The magnetization curve of the spin-(½, 1, ½) Heisenberg chain of linked triangles

Each cell n ∈ ℤ has spins aₙ, bₙ and cₙ of lengths ½, 1 and ½ (ħ = 1), and

H = H₀ − h Sᶻ_total, with H₀ = Σₙ [aₙ·bₙ + bₙ·cₙ + aₙ·cₙ + 0.75 cₙ·aₙ₊₁].

Bound M, the ground state's Sᶻ per cell, for h ≥ 0.

Bounds on energies, M and h are rounded outwards (lower ones down, upper ones up). Widths come from the printed bounds.

Let e(h) be the ground-state energy per cell. At h = 0.5, the translates of

K = a₂·b₂ + b₂·c₂ + a₂·c₂ + 0.375 c₁·a₂ + 0.375 c₂·a₃ − 0.5 aᶻ₂ − 0.5 bᶻ₂ − 0.5 cᶻ₂

add up to H. The lowest sectors of K begin at −1.804 for total Sᶻ = −1 (11 states), −1.841 for 0 (14), −1.87103 for 1 (11) and −1.273 for 2 (5). So e(0.5) ≥ −1.872.

Below, L ≤ e comes in the same way from clusters of up to eight spins, with the best added operator that cancels between translates. These are separate certificates, which are not printed, and L(0.5) = −1.81288 improves on the bound from K. A matrix-product state with ⟨H₀⟩ ≤ ε and magnetization m (both rounded safely) gives e ≤ U = ε − hm, rounded up. Reversing all spins shows that M ≥ 0 for h > 0. A ground state at h is a trial state at h′, so (h′ − h)M ≤ U(h) − L(h′), and the best h′ on each side gives the last column. A cluster certificate proves M = 2 for h > 2.751.

h | ε | m | U | L | proved M
0 | −1.81232 | 0 | −1.81232 | −1.81276 | within ±0.0012
0.25 | −1.81232 | 0 | −1.81232 | −1.81278 | 0 to 0.0023
0.5 | −1.81232 | 0 | −1.81232 | −1.81288 | 0 to 0.11
0.75 | −1.5686 | 0.3491 | −1.8304 | −1.8387 | 0.07 to 0.63
1 | −1.2271 | 0.75 | −1.9771 | −1.9859 | 0.55 to 0.94
1.25 | −0.9925 | 0.9607 | −2.1933 | −2.211 | 0.82 to 1.04
1.5 | −0.9426 | 1 | −2.4426 | −2.461 | 0.92 to 1.08
1.75 | −0.8363 | 1.0625 | −2.6956 | −2.712 | 0.96 to 1.22
2 | −0.5888 | 1.1945 | −2.9778 | −3 | 1.06 to 1.35
2.25 | −0.2905 | 1.3347 | −3.2935 | −3.313 | 1.17 to 1.49
2.5 | 0.1236 | 1.5086 | −3.6479 | −3.666 | 1.33 to 1.66
2.75 | 1.43751 | 2 | −4.06249 | −4.06251 | 1.58 to 2
3 | 1.4375 | 2 | −4.5625 | −4.5625 | 2

The trial energy −1.81232 exceeds L(0.5) by at most 0.00056, so M ≤ 0.00056/(0.5 − h) below 0.5. For 0 < h ≤ 0.375, this keeps M within 0 to 0.0045. The trial state at h = 0 has, averaged over n, ⟨aₙ·bₙ⟩ = −0.953, ⟨bₙ·cₙ⟩ = −0.953, ⟨aₙ·cₙ⟩ = 0.227 and ⟨cₙ·aₙ₊₁⟩ = −0.177.

At h = 0.25, the rows 0 and 0.5 give (−1.81276 + 1.81232)/0.25 ≤ M ≤ (−1.81232 + 1.81288)/0.25. That interval depends on the cluster (a run of sites in the order a₁, b₁, c₁, a₂, …) as follows.

best of up to three clusters of each length, by the sum of both L | L(0) | L(0.5) | M(0.25) | width, as a part of saturation | time
a₁…a₂ | −1.889 | −1.935 | 0 to 0.50 | 25% | 0.09 s
a₁…b₂ | −1.8212 | −1.827 | 0 to 0.059 | 3.0% | 0.2 s
a₁…c₂ | −1.8212 | −1.8219 | 0 to 0.039 | 2.0% | 0.3 s
b₁…b₃ | −1.8137 | −1.8146 | 0 to 0.0092 | 0.46% | 1 s
first table (up to 8 spins) | −1.81276 | −1.81288 | 0 to 0.0023 | 0.12% | 5 s

The rounded table can't prove an exactly flat plateau, but it limits how wide one can be. A state of magnetization M has ⟨H₀⟩ ≥ L + hM for every row of the first table. To be a ground state it must lie at or below every trial energy, which is possible only between the fields listed here for chosen values of M.

M | ⟨H₀⟩ ≥ | lowest h | highest h
0 | −1.81276 | 0 | (−1.5686 + 1.81276)/0.3491 ≤ 0.70
1 | −0.961 | (−0.961 + 1.2271)/(1 − 0.75) ≥ 1.06 | (−0.5888 + 0.961)/(1.1945 − 1) ≤ 1.92